Ising model on the Shastry–Sutherland lattice, with J₁, J₂, J₄, J₆ and h

The infinite Shastry–Sutherland lattice has sites (1,−2), (−2,−1), (2,1), (−1,2), repeated with periods (6,0) and (0,6), with metric R² = x² + y². Each site has a spin σ = ±1, and H = Σ J σᵢσⱼ − Σ h σᵢ, counting each pair once, with couplings labelled by symmetry class.

class | R² | example | pairs per site
1 | 8 | (4,−1) to (2,1) | 1/2
2 | 10 | (2,1) to (−1,2) | 2
4 | 32 | (1,−2) to (5,2) | 1/2
6 | 36 | (−4,1) to (2,1) | 2

Bound the ground-state energy per site, E₀, for (J₁, J₂, J₄, J₆, h) = (10, −4, −3, 1, 1), (−20, 18, 15, 6, 42), (3, 2, −1, 1, 13) and (−10, 6, 3, 4, 28).

With spatial averages M = ⟨σ⟩ and C = ⟨σᵢσⱼ⟩, the energy per site is E = (1/2)J₁C₁ + 2J₂C₂ + (1/2)J₄C₄ + 2J₆C₆ − hM. An inequality that holds in every state of a small cluster can be averaged over all the cluster's symmetry images. That makes it a linear constraint on these moments in any configuration, periodic or not. Below, a, b, c, … are the values on a cluster's sites, in order, and brackets give the classes of their pairs. Each step adds a constraint that the last optimum violates, and minimizes E again. The steps were picked from a wider search, with the final certificate known.

For (10, −4, −3, 1, 1), E = −M + 5C₁ − 8C₂ − (3/2)C₄ + 2C₆. Term by term, E ≥ −35/2 at the moments (M, C₁, C₂, C₄, C₆) = (1, −1, 1, 1, −1).
On the pair a (4,−1), b (2,1) [in class 1], L₁ = ⟨(1−a)(1−b)⟩ = 1 − 2M + C₁ ≥ 0. It was −2 at the last optimum; now linear programming gives E ≥ −33/2 at (0, −1, 1, 1, −1).
On the triangle a (2,1), b (−1,2), c (1,4) [bc in class 1; ab, ac in 2], ⟨(b+c−a)²⟩ = 3 + 2C₁ − 4C₂ ≥ 1, as the sum is odd, so L₂ = 1 + C₁ − 2C₂ ≥ 0. It was −2; now E ≥ −17/2 at (0, −1, 0, 1, −1).
On a (−2,−1), b (2,−5), c (2,1), d (−4,1) [da in 1; ab in 4; bc, cd in 6], one of a = b, b ≠ c, c ≠ d, d ≠ a must fail. Their failure rates obey (1 − C₄)/2 + 2(1 + C₆)/2 + (1 + C₁)/2 ≥ 1, or L₃ = 2 + C₁ − C₄ + 2C₆ ≥ 0. It was −2; now E ≥ −15/2 at (1, 1, 1, 1, −1).
On (−4,1), (2,1) [in class 6], L₄ = ⟨(1−a)(1−b)⟩ = 1 − 2M + C₆ ≥ 0. It was −2; now E ≥ −41/6 at (1/3, −1/3, 1/3, 1, −1/3).
On a (1,−2), b (2,1), c (−1,2), d (5,2), e (1,4), add these lines, whose means follow the arrows:
  2b − (a + d) − 2(c + e) → −4M
  2ce → 2C₁
  −(ab + bd) − 2(bc + be) → −6C₂
  −2ad → −2C₄
  2(ae + cd) → 4C₆
Over 2⁵ states the least sum is −6, so L₅ = 3 − 2M + C₁ − 3C₂ − C₄ + 2C₆ ≥ 0. It was −2/3; now E ≥ −67/10 at (1/5, −3/5, 1/5, 1, −1/5).
The certificate is E + 67/10 = (3/10)L₁ + (37/10)L₂ + (4/5)L₃ + (1/5)L₅ + (1/2)(1 − C₄), in which no term is negative. From above, a search of periodic cells suggests σ = −1 only where 4x + 3y ≡ 1, 5, 8, 10, 14, 16, 19, 23 mod 30 (20-site cell). Per cell 8 of 10, 16 of 40, 0 of 10 and 24 of 40 pairs are antiparallel, which matches the optimum, so E₀ = −67/10.
Relative to the ordering energy (a uniformly random configuration’s energy minus this one’s), 67/10, the gap went 161%, 146%, 27%, 12%, 2.0%, 0, and dropping one constraint reopens it to 4.5% (L₁), 101% (L₂), 19% (L₃) or 2.0% (L₅). For general couplings the multipliers are (2J₁ + 4J₂ − 4J₆ + 3h)/10 on L₁, (3J₁ − 4J₂ − 6J₆ − 3h)/10 on L₂, (J₁ + 2J₂ + 3J₆ − h)/5 on L₃, (2J₆ + h − J₁ − 2J₂)/5 on L₅ and (−J₄ − 2J₆)/2 on (1 − C₄). Varying h alone, the proof holds for 0 ≤ h ≤ 5. Above 5 the structure is beaten by σ = +1 everywhere, with moments (1, 1, 1, 1, 1).

For (−20, 18, 15, 6, 42), E = −42M − 10C₁ + 36C₂ + (15/2)C₄ + 12C₆. With L₁ to L₅, E ≥ −167/2 at (1, 1, −1, −1, 1).
On (2,1), (−1,2) [in class 2], L₆ = ⟨(1−a)(1−b)⟩ = 1 − 2M + C₂ ≥ 0. It was −2; now E ≥ −131/2 at (0, 1, −1, −1, −1).
On (1,−2), (2,1), (5,2) [ab, bc in 2; ac in 4], (a+b+c)² ≥ 1 gives L₇ = 1 + 2C₂ + C₄ ≥ 0. It was −2; now E ≥ −101/2 at (0, 1, −1, 1, −1).
On (1,−2), (2,1), (1,4) [ab, bc in 2; ac in 6], (a+b+c)² ≥ 1 gives L₈ = 1 + 2C₂ + C₆ ≥ 0. It was −2; now E ≥ −85/2 at (1/3, 1, −1/3, −1/3, −1/3).
On a (1,−2), b (−4,1), c (2,1), d (−1,2), e (1,4), add:
  −(a + b + c + e) → −4M
  −2de → −2C₁
  2bd + ac + ce → 4C₂
  ae + bc → 2C₆
  ab − be → 0, in a further class 5, with R² = 34
Over 2⁵ states the least sum is −4, so L₉ = 2 − 2M − C₁ + 2C₂ + C₆ ≥ 0. It was −2/3; now E ≥ −77/2 at (1/2, 1, 0, −1, 0).
On (1,−2), (5,2) [in class 4], L₁₀ = ⟨(1−a)(1−b)⟩ = 1 − 2M + C₄ ≥ 0. It was −1; now E ≥ −215/6 at (1/3, 1/3, −1/3, −1/3, −1/3).
On the rhombus a (1,−2), b (4,−1), c (2,1), d (5,2) [bc in 1; ab, ac, bd, cd in 2; ad in 4], ⟨(a+b+c+d−1)²⟩ = 5 − 8M + 2C₁ + 8C₂ + 2C₄ ≥ 1, so L₁₁ = 2 − 4M + C₁ + 4C₂ + C₄ ≥ 0. It was −2/3; now E ≥ −69/2 at (1/3, 1, −1/3, −1/3, 1/3).
The certificate is E + 69/2 = L₆ + (3/2)L₇ + 12L₉ + 4L₁₀ + 2L₁₁. Take σ = −1 only where y ≡ 1, 8 mod 9 (12-site cell). Per cell 0 of 6, 16 of 24, 4 of 6 and 8 of 24 pairs are antiparallel, which matches the optimum, so E₀ = −69/2.
Relative to the ordering energy, 69/2, the gap went 142%, 90%, 46%, 23%, 12%, 3.9%, 0, and dropping one constraint reopens it to 2.9% (L₇), 23% (L₉), 12% (L₁₀) or 3.9% (L₁₁). Dropping just L₆ costs nothing. As M = 1/3 − (1/3)L₆ + (1/6)L₇ − (1/6)L₁₀, any configuration within ε of E₀ has 1/3 − (1/3)ε ≤ M ≤ 1/3 + (1/9)ε.

For (3, 2, −1, 1, 13), E = −13M + (3/2)C₁ + 4C₂ − (1/2)C₄ + 2C₆. With L₁ to L₁₁, E ≥ −22/3 at (1/3, −1/3, −1/3, 1, −1/3).
On a (1,−2), b (2,1), c (−1,2), d (5,2), e (1,4) [ce in 1; ab, bc, bd, be in 2; ac, de in a further class 3, with R² = 20; ad in 4; ae, cd in 6], ⟨(2a+b+c−d+2e−2)²⟩ = 15 − 20M + 4C₁ + 8C₂ − 4C₄ + 6C₆ ≥ 1, so L₁₂ = 7 − 10M + 2C₁ + 4C₂ − 2C₄ + 3C₆ ≥ 0. It was −4/3; now E ≥ −7 at (1/2, 0, 0, 1, 0).
On a (1,−2), b (−2,−1), c (4,−1), d (2,1), e (−1,2), f (5,2), g (1,4), add:
  −g − 3c − 4(a + b + d + e) → −20M
  2cd + eg → 3C₁
  2(ab + ad + be + de) + ac → 9C₂
  −4af → −4C₄
  4ef + 2bc + ag → 7C₆
  2bd − 2ae → 0, in class 3
  ce − cg → 0, in class 5
Over 2⁷ states the least sum is −13, so L₁₃ = 13 − 20M + 3C₁ + 9C₂ − 4C₄ + 7C₆ ≥ 0. It was −1; now E ≥ −62/9 at (5/9, 1/9, 1/9, 1, 1/9).
The certificate is E + 62/9 = (7/6)L₁ + (11/9)L₄ + 3L₆ + (1/9)L₁₃ + (1/18)(1 − C₄). Take σ = −1 only at (4,−7), (−1,−4), (7,−2), (2,1), (−7,2), (−2,5), (8,7), (−5,10), with periods (18,0), (0,18) (36-site cell). Per cell 8 of 18, 32 of 72, 0 of 18 and 32 of 72 pairs are antiparallel, which matches the optimum, so E₀ = −62/9.
Relative to the ordering energy, 62/9, the gap went 6.5%, 1.6%, 0, and dropping one constraint reopens it to 14% (L₁), 11% (L₄), 39% (L₆) or 1.6% (L₁₃). For general couplings the multipliers are (2J₁ − 4J₂ − 4J₆ + h)/6 on L₁, (8J₆ + 7h − 7J₁ − 28J₂)/18 on L₄, (h − J₁ − 4J₆)/2 on L₆, (J₁ + 4J₂ + 4J₆ − h)/18 on L₁₃ and (4h − 4J₁ − 16J₂ − 9J₄ − 16J₆)/18 on (1 − C₄). Varying h alone, the proof holds for 51/4 ≤ h ≤ 15. Above 15 the structure is beaten by σ = +1 everywhere, with moments (1, 1, 1, 1, 1).

For (−10, 6, 3, 4, 28), E = −28M − 5C₁ + 12C₂ + (3/2)C₄ + 8C₆. With L₁ to L₁₃, E ≥ −19 at (1/2, 1, 0, 0, 0).
On a (1,−2), b (−2,−1), c (2,1), d (−1,2), e (5,2), f (1,4), g (−2,5), add:
  −e − 3g − 4(a + b + c + f) → −20M
  −4df → −4C₁
  2(ab + ac + bd + cf + fg) + ce → 11C₂
  ae + cg → 2C₄
  4af + 2bg → 6C₆
  2bc − 2ad → 0, in class 3
  ag − eg → 0, in a further class 7, with R² = 58
Over 2⁷ states the least sum is −13, so L₁₄ = 13 − 20M − 4C₁ + 11C₂ + 2C₄ + 6C₆ ≥ 0. It was −1; now E ≥ −73/4 at (1/2, 1, 0, 1/2, 0).
The certificate is E + 73/4 = (25/8)L₄ + 3L₆ + (3/8)L₉ + (3/4)L₁₄ + (13/8)(1 − C₁). Take σ = −1 only where x − y ≡ 1, 5, 15 mod 24 (16-site cell). Per cell 0 of 8, 16 of 32, 2 of 8 and 16 of 32 pairs are antiparallel, which matches the optimum, so E₀ = −73/4.
Relative to the ordering energy, 73/4, the gap went 4.1%, 0, and dropping one constraint reopens it to 11% (L₄), 11% (L₆), 0.59% (L₉) or 4.1% (L₁₄). The simpler choice of σ = −1 only where x − y ≡ 0, 1, 8 mod 9 (12-site cell) has moments (1/3, 1/3, −1/3, 1/3, −1/3), so the certificate's nonzero term is 1 − C₁ = 2/3, and it lies (13/8)·(2/3) = 13/12 above the lower bound.

The searches whose results were kept took 0.8 s.